A one-dimensional mixture of one Bose gas and one Fermi gas with contact repulsion

Spinless particles fill an infinite line, with ħ = 1, total density 1 and pair potentials λc δ(x − x′). We bound the ground-state energy per particle, E, at λ = 0.02, 0.2, 1 and 10.

Species | Density | Mass | c with A | c with B
A (boson) | 0.1 | 1 | 3 | 2
B (fermion) | 0.9 | 1 | 2 | –

Bounds on E and e(γ) are rounded outwards (lower ones down, upper ones up). Gaps come from the printed numbers.

A Lieb–Liniger gas of density n, inverse mass μ and coupling g has the energy density μn³e(γ)/2, with γ = g/(μn). Here e rises from γ at weak coupling to π²/3, and is enclosed from its integral equation, at the unrounded γ. The lowest state of any symmetry is bosonic, so this is a lower bound for any set of species that share μ and g. Split H into such pieces, where the μ's of those that hold a species add to at most its 1/mass, and the g's of those that hold a pair to at most its λc. The pieces' energies add to a lower bound. Like fermions never meet, so their coupling counts as ∞.

λ | Piece | n | μ | g | γ | e(γ) ≥ | Energy
0.02 | AB | 1 | 0.0017 | 0.04 | 23.5 | 2.79805 | 0.0023783
0.02 | A | 0.1 | 0.9983 | 0.02 | 0.200 | 0.164874 | 0.0000823
0.02 | B | 0.9 | 0.9983 | ∞ | ∞ | 3.28986 | 1.1971154
So E ≥ 1.19957.
0.2 | AB | 1 | 0.017 | 0.4 | 23.5 | 2.7980 | 0.02378
0.2 | A | 0.1 | 0.983 | 0.2 | 2.03 | 1.0622 | 0.00052
0.2 | B | 0.9 | 0.983 | ∞ | ∞ | 3.2898 | 1.17875
So E ≥ 1.2030.
1 | AB | 1 | 0.084 | 2 | 23.8 | 2.8031 | 0.1177
1 | A | 0.1 | 0.916 | 1 | 10.9 | 2.3716 | 0.0011
1 | B | 0.9 | 0.916 | ∞ | ∞ | 3.2898 | 1.0984
So E ≥ 1.217.
10 | AB | 1 | 0.84 | 20 | 23.8 | 2.803 | 1.1773
10 | A | 0.1 | 0.16 | 10 | 625 | 3.268 | 0.0003
10 | B | 0.9 | 0.16 | ∞ | ∞ | 3.289 | 0.1918
So E ≥ 1.369.

From above, a group of species shares one Lieb–Liniger wavefunction, with μ averaged over its particles and g over its pairs. Groups that overlap are independent, and add the mean field λc n n′ for each two of their species. Separate domains divide the line; n is then the density inside one, and its energy is weighted by its share.

λ | Group | Domain (share) | n | μ | g | γ | e(γ) ≤ | Energy
0.02 | A | 1 (1) | 0.1 | 1 | 0.06 | 0.600 | 0.42581161 | 0.000212906
0.02 | B | 1 (1) | 0.9 | 1 | ∞ | ∞ | 3.2898682 | 1.199156959
Mean field adds 0.003600000, so E ≤ 1.20297.
0.2 | A | 1 (1) | 0.1 | 1 | 0.6 | 6.00 | 1.919 | 0.00096
0.2 | B | 1 (1) | 0.9 | 1 | ∞ | ∞ | 3.290 | 1.19921
Mean field adds 0.03600, so E ≤ 1.2362.
1 | A | 1 (1) | 0.1 | 1 | 3 | 30.0 | 2.894 | 0.0014
1 | B | 1 (1) | 0.9 | 1 | ∞ | ∞ | 3.290 | 1.1992
Mean field adds 0.1800, so E ≤ 1.381.
10 | A | 1 (0.09) | 10/9 | 1 | 30 | 27.0 | 2.855 | 0.1762
10 | B | 2 (0.91) | 90/91 | 1 | ∞ | ∞ | 3.290 | 1.4481
So E ≤ 1.625.

Method | λ = 0.02 | λ = 0.2 | λ = 1 | λ = 10
E ≥, pieces of one species (0.02 s per λ) | 1.19936 | 1.2001 | 1.200 | 1.200
E ≥, pieces of up to two species (0.02 s) | 1.19957 | 1.2030 | 1.217 | 1.369
E ≤, all independent | 1.20297 | 1.2362 | 1.381 | 3.001
E ≤, one group | 1.64494 | 1.6450 | 1.645 | 1.645
E ≤, all apart | 1.25254 | 1.3577 | 1.494 | 1.625
E ≤, best grouping | 1.20297 | 1.2362 | 1.381 | 1.625
best gap/upper bound | 0.28% | 2.7% | 12% | 16%